Stark shift of dimethylketene at 8 kV/cm

Treat dimethylketene (SMILES CC(C)=C=O) as a rigid rotor with principal axes a, b and c, ignoring nuclear spin. Its calculated dipole (B3LYP/def2-SVPD) is 2.14 D along the a axis. With no angular momentum about the field, a state is a function of the field's direction n = (x, y, z) in the frame (a, b, c). In GHz, with its rounded rotational constants, a coupling of 0.5034 per D·kV/cm and L = −i n×∇ on the unit sphere,

H = 8.23 L_x² + 3.84 L_y² + 2.71 L_z² − 8.62x.

Bound its lowest eigenvalue E, and how well 8 kV/cm orients the dipole. All claims are about this model, not about experiment.

Bounds, including derived ones and any figure marked "at least", are rounded outwards (lower ones down, upper ones up). Gaps and percentages come from the printed bounds.

The field term alone gives E ≥ −8.62. To use the kinetic energy, take Barta's bound E ≥ min Hψ/ψ with ψ = exp(k·n). The linear part of this local energy is (6.55k_x − 8.62)x, when k_y = k_z = 0, and the rest is −8.23(n×k)_x² − 3.84(n×k)_y² − 2.71(n×k)_z². Cancelling the linear part, with k ≈ (1.32, 0, 0), proves E ≥ −6.66. The better choice k = (0.8, 0, 0) has

Hψ/ψ ≈ −3.38x − 1.7344y² − 2.4576z².

Add 2.458(x² + y² + z² − 1), which is zero, and complete the squares:

2.458(x − 0.6876)² + 0.7236y² + 0.0004z² − 3.62.

Done in exact fractions, this gives E ≥ −3.620.

From above, k = (1, 0, 0) has |⟨n⟩| = coth 2|k| − 1/(2|k|) = 0.537315, with |k| = 1.00000, and energy (0.537315/1.00000)(3.275·1² − 8.62·1). Hence E ≤ −2.871.

For a convergent ladder, keep the spherical harmonics up to J, and within the rest replace the field term by its minimum, −8.62. That lowers H and leaves only shell J + 1 coupled; higher shells lie above 2.71(J + 2)(J + 3) − 8.62. At J = 0 the coupled levels solve E = −8.62²/[3(−2.070 − E)], the rest of shell 1 lies at 2.320 and 3.450, and the bound is the least of all these.

J | lower | Ritz (upper) | gap/|E| | time
0 | −6.2 | 0 | 214% | 5 ms
1 | −3.04 | −2.68 | 12% | 5 ms
2 | −2.8991 | −2.8932 | 0.20% | 5 ms
3 | −2.897871 | −2.897833 | 0.0013% | 5 ms
4 | −2.8978660 | −2.8978658 | 6.9×10⁻⁶% | 6 ms

So the exponentials miss E by 25% from below and 0.93% from above, and the ladder passes them at J = 1 and J = 2. Second-order perturbation theory, −(8.62²/6.55)/3 = −3.781, is too low by at least 0.88. Harmonic libration about the field, with quanta 6.835 and 8.136, gives half their sum less 8.62, or −1.135, too high by at least 1.7.

E is concave in the field, and its slope against the relative field is −8.62⟨cos⟩, for the angle between dipole and field. At 7.92 and 8.08 kV/cm it is at least −2.85053 and −2.94542, against at most −2.89786 midway. So (−2.85053 + 2.89786)/0.01 ≤ 8.62⟨cos⟩ ≤ (−2.89786 + 2.94542)/0.01, and for dimethylketene ⟨cos⟩ lies in [0.5490, 0.5518]. The next eigenvalue of this H, 6.55 above E without a field, lies in [7.889720, 7.889724] by the last row's matrices, which is 10.7875 to 10.7876 above it.

Gaps and ratios use the printed bounds unless stated. Intermediate decimals and uncertified values are each rounded from full precision, but the libration estimate uses the printed ones. The comparisons with E use the table's best bounds, which are tighter than the worked exponentials'.